²⁷Al in the d5/2–s1/2–d3/2 shell model with pairing and quadrupole forces, spin 11/2

²⁷Al is modelled as five protons and six neutrons outside an inert ¹⁶O core, in the finite basis of the orbits 0d5/2, 1s1/2 and 0d3/2 at ε = 0, 0.9 and 5.1 MeV. They interact only through isovector pairing of time-reversed states, with G = 0.5 MeV (so that a J = 0 pair in one orbit gains (j + ½)G), and the force −0.4 MeV·(r₁r₂/b²)² P₂(cos θ₁₂) between distinct nucleons, for oscillator orbitals of length b. Bound E, the lowest of the 9,835 levels with spin I = 11/2.

Bounds are rounded outwards (lower ones down, upper ones up). Gaps come from the printed numbers.

Diagonal elements of the interaction V, in MeV:
d5/2–d5/2, J = 0…5: −2.62, −0.74, −0.11, 0.46, 0.56, −0.40
d5/2–s1/2, J = 2, 3: 0.16, −0.80 (T = 0) and −0.16, 0.80 (T = 1)
d5/2–d3/2, J = 1…4: −0.87, 0.30, 0.43, −0.40 (T = 0) and −0.70, −0.08, 0.80, −0.16 (T = 1)
s1/2–s1/2, J = 0, 1: −0.50, 0
s1/2–d3/2, J = 1, 2: −0.80, −0.16 (T = 0) and 0.80, 0.16 (T = 1)
d3/2–d3/2, J = 0…3: −1.98, −0.20, 0.59, −0.20
Between J = 0 pairs in d5/2, s1/2, d3/2, V ≈ [−2.62, −2.25, −1.57; −2.25, −0.50, −1.84; −1.57, −1.84, −1.98].

Average over all determinants of protons (d5/2)⁵, neutrons (d5/2)⁶. Pair counts times means of the unrounded V, isospin 0 then 1, are 17.5·(−0.160) + 37.5·0.124 for d5/2–d5/2. With Σε = 0, this centroid, taken without regard to spin, is 1.85.

H is the sum over 55 pairs of V + (ε₁ + ε₂)/10, whose lowest eigenvalues, with their (J, T), are at least −5.254 (0, 1), −2.317 (1, 0), −1.726 (3, 0) and −1.564 (2, 1). So E ≥ 55·(−5.254) ≥ −288.97. By Sasaki's bound one pair state holds at most (11 − 1)/2 = 5 pairs, so filling the multiplets gives E ≥ 15·(−5.254) + 15·(−2.317) + 25·(−1.726) ≥ −156.72.

Minimizing ⟨H⟩ over two-body density matrices that obey necessary conditions gives a lower bound. Coupled to good angular momentum, the matrix has 63 entries, with ⟨I²⟩ = 143/4 (which fixes the spin only on average) and ⟨T²⟩ ≥ 3/4. D, Q and G require ⟨O†O⟩ ≥ 0 for O = aa, a†a† and a†a, and T1 and T2 require ⟨O†O + OO†⟩ ≥ 0 for a†a†a† and a†a†a, in blocks labelled by the rank and isospin of O. Where a row's optimum clearly violates a block not yet imposed, one is named.
conditions | blocks, largest size | E ≥ | gap | violated eigenvalue | time
D | 10, 5 | −177.40 | 3485% | G(1, 0): −8.6 | 30 ms
DQ | 20, 5 | −169.09 | 3319% | G(1, 0): −4.5 | 50 ms
DG | 22, 8 | −25.55 | 448% | Q(3, 0): −0.015 | 70 ms
DQG | 32, 8 | −25.52 | 447% | T1(1/2, 1/2): −0.39 | 90 ms
+T1 | 45, 22 | −13.98 | 217% | T2(5/2, 1/2): −0.13 | 0.2 s
+T2 | 60, 66 | −9.93 | 136% | – | 1 s
From above, diagonalization (25,731 states, 3 s) gives −3.15. So −9.93 ≤ E ≤ −3.15 MeV, with the lower bound from the +T2 row, whose own certificate isn't printed. Gaps to that upper bound are shares of 5.00 MeV, the trial state's gain below the centroid.

In the trial state, the DQG certificate's squares make up its gap of 22.37 MeV (G 63%, D 36%, Q 1%). Of its 12 G blocks, these matter most. Listed, from unrounded values, are the lowest eigenvalue at the DQ optimum, the MeV lost if the block is dropped, its squares' value in the trial state, and the main transitions in its leading square.
block | eigenvalue | loss | value | transitions
(1, 0) | −4.50 | 7.0 | 2.46 | 44% d3/2→d5/2, 28% d3/2→d3/2, 14% d5/2→d3/2
(1, 1) | −2.14 | 4.7 | 3.60 | 55% d3/2→d5/2, 14% s1/2→s1/2, 12% d3/2→d3/2
(2, 0) | −3.55 | 1.8 | 1.98 | 32% d3/2→d5/2, 20% s1/2→d5/2, 16% d3/2→s1/2
(3, 0) | −2.81 | 1.6 | 1.52 | 34% s1/2→d5/2, 32% d5/2→s1/2, 24% d5/2→d5/2
(2, 1) | −0.89 | 0.90 | 2.27 | 39% s1/2→d5/2, 33% d3/2→s1/2, 15% d5/2→d5/2
(3, 1) | −0.69 | 0.54 | 1.33 | 40% s1/2→d5/2, 35% d5/2→s1/2, 16% d5/2→d5/2
(0, 1) | −1.86 | 0.12 | 0.56 | 38% s1/2→s1/2, 34% d5/2→d5/2, 28% d3/2→d3/2
(4, 0) | −1.86 | 0.042 | 0.27 | 86% d3/2→d5/2, 10% d5/2→d3/2, 4% d5/2→d5/2

The orbits' occupations (uncertified), and the number of pairs in the fullest J = 0 isotriplet:
optimum | d5/2 | s1/2 | d3/2 | pairs
DQ | 6.00 | 2.00 | 3.00 | 32.60
DQG | 6.08 | 1.93 | 2.99 | 3.79
+T1 | 7.47 | 1.78 | 1.75 | 3.78
+T2 | 7.41 | 2.19 | 1.40 | 2.80
diagonalization | 7.39 | 2.27 | 1.34 | 1.64

With ⟨H⟩ ≤ −3.15 added, the last rung proves that the lowest state has, on average, 4.59 to 10.01 nucleons in d5/2, 0.06 to 3.91 in s1/2 and 0.01 to 3.96 in d3/2. So d5/2 holds at least 0.99 fewer than the 11 of simple filling.